Temple's bound by hand for the lowest S level of charges −3, −2, +6 with masses 1, 1, 20

Particles 1, 2 and 3 have charges −3, −2, +6 and masses 1, 1, 20, and move in continuous space. With ħ = 1,
H = p₁²/2 + p₂²/2 + p₃²/40 − 18/r₁ − 12/r₂ + 6/r₁₂,
where r₁ and r₂ are measured from particle 3 and p₃ = −p₁ − p₂.
The S sector has L = 0 and even parity. Its continuum starts at E∞ = −154.28571428…, the 1s energy of the pair (1, 3), whose reduced mass is about 0.9524. Enclose its lowest level E₁ with a single exponential, relative to the binding energy B = E∞ − E₁.

Bounds are rounded outwards (lower ones down, upper ones up). Gaps and the final percentages come from the printed numbers.

Removing the recoil. Particle 3's kinetic energy and a share of particle 1's attraction form a hydrogenic problem, so p₃²/40 − 0.857/r₁ ≥ −20 × 0.857²/2. That leaves an atom with a fixed centre:
H ≥ H′ = p₁²/2 + p₂²/2 − 17.143/r₁ − 12/r₂ + 6/r₁₂ − 7.3444…

The next level. Removing the positive term 6/r₁₂ lowers the first levels to −226.285… (1s1s), −172.285… (1s2s) and −162.285… (1s3s). On 1s1s and 1s2s, r₁₂ has the matrix D ≈ [0.1569, −0.04100; −0.04100, 0.5092], and by Cauchy–Schwarz 1/r₁₂ is at least the operator that is D⁻¹ on them and 0 elsewhere (Bazley's projection). Adding 6D⁻¹ to their energies gives [−187.222, 3.145; 3.145, −160.249], with eigenvalues −187.58 and −159.89. 1s3s and the higher states stay put, so, rounding down, E₂ ≥ −162.3. With no level in between, (H − E₁)(H + 162.3) ≥ 0, which is Temple's E₁ ≥ ⟨H⟩ − σ²/(−162.3 − ⟨H⟩) for a state with ⟨H⟩ < −162.3 and variance σ².

An uncorrelated function. Take φ = exp(−17r₁ − 3r₂), with θᵢ the angle at particle i:
Hφ/φ = −156.45 − 0.15/r₁ − 8.85/r₂ + 6/r₁₂ − 2.55 cos θ₃.
Here ⟨1/r₁⟩ = 17, ⟨1/r₂⟩ = 3, ⟨1/r₁₂⟩ = 2.875125 and ⟨cos θ₃⟩ = 0, so ⟨H⟩ ≈ −156.450 − 2.550 − 26.550 + 17.251 = −168.299, which rounds up to −168.29. Also ⟨1/r₁₂²⟩ ≈ 15.50, ⟨1/r₁²⟩ = 578, ⟨1/(r₁r₁₂)⟩ = 49.8525, ⟨1/r₂²⟩ = 18, ⟨1/(r₂r₁₂)⟩ = 14.1525, ⟨cos² θ₃⟩ = 1/3 and ⟨cos θ₃/r₁₂⟩ = 0.325125. The covariances of 1/r₁, 1/r₂, 1/r₁₂ and cos θ₃ are
[289, 0, 0.975, 0; 0, 9.00, 5.53, 0; 0.975, 5.53, 7.23, 0.325; 0, 0, 0.325, 0.333].
Weighted by the coefficients in Hφ/φ, the diagonal gives 7 + 705 + 260 + 2 and the cross terms −599, so σ² ≈ 375. Subtracting 375/5.99 gives −230.9 ≤ E₁ ≤ −168.29.

A correlated function. Take φ = exp(−17r₁ − 10.5r₂ + 1.55r₁₂):
Hφ/φ ≈ −212.01 − 0.15/r₁ − 0.975/r₂ + 2.9/r₁₂ + 26.35 cos θ₁ + 16.275 cos θ₂ − 8.925 cos θ₃.
Here ⟨1/r₁⟩ ≈ 16.234, ⟨1/r₂⟩ ≈ 9.2601, ⟨1/r₁₂⟩ ≈ 6.8495, ⟨cos θ₁⟩ ≈ 0.49409, ⟨cos θ₂⟩ ≈ 0.79995 and ⟨cos θ₃⟩ ≈ −0.072937, so ⟨H⟩ ≈ −212.01 − 2.44 − 9.03 + 19.86 + 13.02 + 13.02 + 0.65 = −176.93, which rounds up to −176.9. The covariances of 1/r₁, 1/r₂, 1/r₁₂, cos θ₁, cos θ₂ and cos θ₃ are
[270.44, −1.9664, 13.321, −2.2223, 1.2687, 0.32806; −1.9664, 89.873, 21.567, 1.2687, −1.3302, 0.12128; 13.321, 21.567, 32.792, −0.41540, −0.67255, 1.2687; −2.2223, 1.2687, −0.41540, 0.24932, −0.039562, −0.21165; 1.2687, −1.3302, −0.67255, −0.039562, 0.10207, −0.078247; 0.32806, 0.12128, 1.2687, −0.21165, −0.078247, 0.32611].
Weighted by the coefficients in Hφ/φ, the diagonal gives 6.1 + 85.4 + 275.8 + 173.1 + 27.0 + 26.0 and the cross terms −247.0, so σ² ≈ 346.4. Subtracting 346.4/14.6 gives −200.7 ≤ E₁ ≤ −176.9.

For scale, a separate calculation with 126 Hylleraas terms gives −178.2285 ≤ E₁ ≤ −178.2263, whose upper end gives B ≈ 23.9. These are several choices of exp(−αr₁ − βr₂ + γr₁₂), some tuned on a coarse grid:
choice | α, β, γ | E₁ ≤ | σ² | E₁ ≥ | gap/B
hydrogenic | 120/7, 80/7, 0 | −171.8 | 1710 | −352 | 7.5
tuned for ⟨H⟩ at γ = 0 | 16.5, 8, 0 | −177.03 | 1116 | −252.8 | 3.2
tuned for Temple at γ = 0 | 17, 3, 0 | −168.29 | 375 | −230.9 | 2.6
tuned for ⟨H⟩ | 17, 9, 1 | −177.58 | 480 | −209.0 | 1.3
tuned for Temple | 17, 10.5, 1.55 | −176.9 | 346.4 | −200.7 | 1.0
exact cusps | 120/7, 80/7, 3 | −174.79 | 883 | −245.5 | 3.0

One more term, ψ = (1 + t f) exp(−17r₁ − 10.5r₂ + 1.55r₁₂), with t chosen for the lower bound:
f | t | E₁ ≤ | σ² | E₁ ≥ | gap/B
r₁₂² | −1.2 | −176.6 | 290.4 | −197.0 | 0.85
r₁r₂ cos θ₃ | 4.7 | −177.3 | 217 | −191.8 | 0.61
(r₁ − r₂)² | 0.92 | −177.1 | 316 | −198.5 | 0.90
r₂² | 4.7 | −177.4 | 303 | −197.5 | 0.84
The table leaves out f = r₁₂, r₁r₂, r₁, r₂ and (r₁₂ − r₂), each of which removes under 3% of the lower bound's error. For f = r₁r₂ cos θ₃, in Lehmann's form, E₁ ≥ −162.3 + ‖(H + 162.3)ψ‖²/⟨ψ|H + 162.3|ψ⟩ ≈ −162.3 − (560.1 − 49.47t + 5.044t²)/(14.62 + 0.1668t − 0.02320t²), which at t = 4.7 is at least −191.8.

Measured from −178.2263, that function's upper bound is 3.9% of B higher and its lower bound 57% lower, against 200% without repulsion. Bazley's small matrix itself gives E₁ ≥ −187.6, which is 39% lower, and so beats every Temple bound from these one- and two-term functions.